Ten impenetrable particles of unequal masses

Point particles of masses 3, 6, 2, 4, 6, 2, 6, 4, 6 and 3 keep that order in a hard box of length 1. H = −Σ(1/mᵢ)∂ᵢ², and ψ vanishes at every contact, so this is a billiard in a 10-simplex. Bound its ground energy E, in units of π².

Bounds are rounded outwards (lower ones down, upper ones up). Percentages come from the printed bounds.

Equal masses m are free fermions with E = 385/m, and adding mass lowers E, so 385/6 ≤ E ≤ 385/2.

Let s₀, …, s₁₀ be the gaps. Their product φ is positive, and its local energy Hφ/φ, whose minimum is a lower bound (Barta), is 2/(3s₀s₁) + 1/(3s₁s₂) + 1/(s₂s₃) + 1/(2s₃s₄) + 1/(3s₄s₅) + 1/(s₅s₆) + 1/(3s₆s₇) + 1/(2s₇s₈) + 1/(3s₈s₉) + 2/(3s₉s₁₀). Apply AM–GM with the weights (8, 3, 8, 5, 4, 8, 3, 6, 3, 8)/56. The resulting monomial is least at s = (8, 11, 11, 13, 9, 12, 11, 9, 9, 11, 8)/112, so π²E ≥ 8×56³/(8¹⁶·9²⁷·11⁴⁴·12¹²·13¹³·16¹⁶·18⁹·20⁵·24²⁶)^(1/56), or E ≥ 66.74.

Dropping the kinetic energy of every (k + 1)-th particle turns it into a wall that may stand anywhere. A block between walls costs e/length², and by Hölder the blocks together cost at least (Σ∛e)³. Unequal blocks are triangles and tetrahedra, certified by finite elements. Their e and all cube roots are rounded down.

k | frozen particles | blocks' masses and e | cost
1 | 1, 3, 5, 7, 9 | (6) 1/6; (4) 1/4; (2) 1/2; (4) 1/4; (3) 1/3 | (0.550 + 0.629 + 0.793 + 0.629 + 0.693)³ ≥ 35.74
1 | 2, 4, 6, 8, 10 | (3) 1/3; (2) 1/2; (6) 1/6; (6) 1/6; (6) 1/6 | (0.693 + 0.793 + 0.550 + 0.550 + 0.550)³ ≥ 30.84
2 | 1, 4, 7, 10 | (6, 2) 1.555; (6, 2) 1.555; (4, 6) 1.031 | (1.158 + 1.158 + 1.010)³ ≥ 36.79
2 | 2, 5, 8 | (3) 1/3; (2, 4) 1.821; (2, 6) 1.555; (6, 3) 1.214 | (0.693 + 1.221 + 1.158 + 1.066)³ ≥ 70.85
2 | 3, 6, 9 | (3, 6) 1.214; (4, 6) 1.031; (6, 4) 1.031; (3) 1/3 | (1.066 + 1.010 + 1.010 + 0.693)³ ≥ 53.96
3 | 1, 5, 9 | (6, 2, 4) 3.962; (2, 6, 4) 4.173; (3) 1/3 | (1.582 + 1.609 + 0.693)³ ≥ 58.59
3 | 2, 6, 10 | (3) 1/3; (2, 4, 6) 4.058; (6, 4, 6) 2.662 | (0.693 + 1.595 + 1.385)³ ≥ 49.55
3 | 3, 7 | (3, 6) 1.214; (4, 6, 2) 4.173; (4, 6, 3) 3.506 | (1.066 + 1.609 + 1.519)³ ≥ 73.77
3 | 4, 8 | (3, 6, 2) 4.622; (6, 2, 6) 3.514; (6, 3) 1.214 | (1.665 + 1.520 + 1.066)³ ≥ 76.81

Each particle moves in k of its k + 1 rows, so E ≥ 35.74 + 30.84 ≥ 66.58, E ≥ (36.79 + 70.85 + 53.96)/2 ≥ 80.80 and E ≥ (58.59 + 49.55 + 73.77 + 76.81)/3 ≥ 86.24. From above, try Πsᵃ, with a power a for each gap.

gap | adjacent Σ1/m | a | Σ(1/m)/(2a − 1) | mean s
s₀ | 1/3 | 5/4 | 2/9 | 3.5/41.5 = 0.084
s₁ | 1/3 + 1/6 = 1/2 | 3/2 | 1/4 | 4/41.5 = 0.096
s₂ | 1/6 + 1/2 = 2/3 | 3/2 | 1/3 | 4/41.5 = 0.096
s₃ | 1/2 + 1/4 = 3/4 | 3/2 | 3/8 | 4/41.5 = 0.096
s₄ | 1/4 + 1/6 = 5/12 | 5/4 | 5/18 | 3.5/41.5 = 0.084
s₅ | 1/6 + 1/2 = 2/3 | 3/2 | 1/3 | 4/41.5 = 0.096
s₆ | 1/2 + 1/6 = 2/3 | 3/2 | 1/3 | 4/41.5 = 0.096
s₇ | 1/6 + 1/4 = 5/12 | 5/4 | 5/18 | 3.5/41.5 = 0.084
s₈ | 1/4 + 1/6 = 5/12 | 5/4 | 5/18 | 3.5/41.5 = 0.084
s₉ | 1/6 + 1/3 = 1/2 | 3/2 | 1/4 | 4/41.5 = 0.096
s₁₀ | 1/3 | 5/4 | 2/9 | 3.5/41.5 = 0.084

With Σ(2a + 1) = 41.5 and the fourth column's sum, Dirichlet's integral gives π²E ≤ 40.5×39.5×(227/72)/4. A polynomial factor improves on it:

degree | terms | E ≤ | excess over 86.24 | time
0 | 1 | 127.8 | 48% | 10 ms
1 | 11 | 126.4 | 47% | 9 ms
2 | 66 | 116.5 | 35% | 10 ms
3 | 286 | 113.9 | 32% | 0.1 s

So 86.24 ≤ E ≤ 113.9, where the lower bound is that of k = 3. The last trial state has the mean gaps (0.079, 0.091, 0.100, 0.104, 0.087, 0.100, 0.100, 0.086, 0.085, 0.090, 0.078).